Three-photon Rabi model with a Kerr term: can a converged truncation be trusted?

A doublet (σz = ±1, σ₊ = σ₋† = |↑⟩⟨↓|) couples to an untruncated oscillator a. In units of a's quantum,
H = a†a + 0.5σz + 0.015a†²a² + 0.1(a³ + a†³)(σ₊ + σ₋).
Among the states that H connects to |1,↓⟩ (one quantum), the lowest level seems to settle when a few are kept. Is that plateau the sector's ground energy?

Bounds are rounded outwards (lower ones down, upper ones up). Gaps and percentages come from the printed numbers, and the percentage for the plateau is rounded up.

a³σ₊ annihilates |1,↓⟩, and a†³σ₊ and a†³σ₋ alternately generate |1,↓⟩, |4,↑⟩, |7,↓⟩, |10,↑⟩, |13,↓⟩, …. In this chain d(n) = ⟨n|H|n⟩ and β(n) = ⟨n−1|H|n⟩², counting sites from 0.
|6j+1,↓⟩: d(2j) = (6j+1) − 0.5 + 0.015(6j+1)(6j) = 0.54j² + 6.09j + 0.5, β(2j) = 0.01(6j+1)(6j)(6j−1).
|6j+4,↑⟩: d(2j+1) = (6j+4) + 0.5 + 0.015(6j+4)(6j+3) = 0.54j² + 6.63j + 4.68, β(2j+1) = 0.01(6j+4)(6j+3)(6j+2).
Thus d = 0.5, 4.68, 7.13, 11.85, 14.84, 20.1, 23.63, 29.43, … and β = 0, 0.24, 2.1, 7.2, 17.16, 33.6, 58.14, 92.4, ….

Cut after sites 1, 2, 3, 4, 6 and 8, the chain gives the upper bounds 0.44335145, 0.43888873, 0.43838444, 0.43831814, 0.43830609 and 0.43830567.

Further along, a flat wave of alternating sign has about this energy:
n | (d(n) + d(n+1))/2 | β(n+1) | β(n+2) | mean d minus both √β
2 | 9.49 | 7.2 | 17.16 | 2.66
4 | 17.47 | 33.6 | 58.14 | 4.05
10 | 47.89 | 359.04 | 466.2 | 7.35
20 | 120.19 | 2499.84 | 2874.3 | 16.6
40 | 345.79 | 18607.44 | 20002.5 | 68.0
100 | 1670.59 | 278178.24 | 286523.1 | 608
200 | 6038.59 | 2192556.24 | 2225444.1 | 3066
400 | 22874.59 | 17409912.24 | 17540486.1 | 14514

For any weight q > 0, a link can lower the energy by at most qψ(n)² + (β/q)ψ(n−1)², by a completed square. So H ≥ diag R, with R(n) = d(n) − q(n) − β(n+1)/q(n+1) and q(0) = 0. The weights q(2j) = 0.0125(6j+1)(6j) and q(2j+1) = 0.0125(6j+4)(6j+3) give
R(2j) = 0.54j² + 6.09j + 0.5 − 0.0125(6j+1)(6j) − 0.8(6j+2) = 0.09j² + 1.215j − 1.1,
R(2j+1) = 0.54j² + 6.63j + 4.68 − 0.0125(6j+4)(6j+3) − 0.8(6j+5) = 0.09j² + 1.305j + 0.53.
So the lowest energy is E ≥ R(0) = −1.1.

Now keep up to 9 sites exact. Beyond site 8, R(n) ≥ R(9) = 7.19 ≥ x = 0.43829, so there the pivots of H − x, eliminated inwards by p(n) = d(n) − x − β(n+1)/p(n+1), are at least q(n). From q(9) = 9.45, rounding down:
p(8): 33.06171 − 196.56/9.45 → 12.26171
p(7): 28.99171 − 138/12.26171 → 17.73716
p(6): 23.19171 − 92.4/17.73716 → 17.9823
p(5): 19.66171 − 58.14/17.9823 → 16.42853
p(4): 14.40171 − 33.6/16.42853 → 12.35648
p(3): 11.41171 − 17.16/12.35648 → 10.02296
p(2): 6.69171 − 7.2/10.02296 → 5.97335
p(1): 4.24171 − 2.1/5.97335 → 3.89014
p(0): 0.06171 − 0.24/3.89014 → 0.00001
All are positive, so E ≥ 0.43829. Each row below is a separate certificate, whose pivots keep more digits than the worked ones. With S = d(0) − E ≈ 0.0617:
last site kept | lower (pivots) | upper (chain cut there) | gap/S | time
1 | 0.09 | 0.45 | 5.8 | 5 ms
2 | 0.17 | 0.44 | 4.4 | 4 ms
3 | 0.4353 | 0.4384 | 0.050 | 5 ms
5 | 0.438266 | 0.438308 | 6.8e-4 | 5 ms
6 | 0.4382985 | 0.4383061 | 1.2e-4 | 4 ms
8 | 0.43830544 | 0.43830567 | 3.7e-6 | 6 ms

So the plateau is the lowest level, to within 0.0004% of S. The last trial state peaks on site 0, |1,↓⟩, with ⟨a†a⟩ ≈ 1.05 and ⟨σz⟩ ≈ −0.969 (uncertified). The first bound is short by 2493% of S.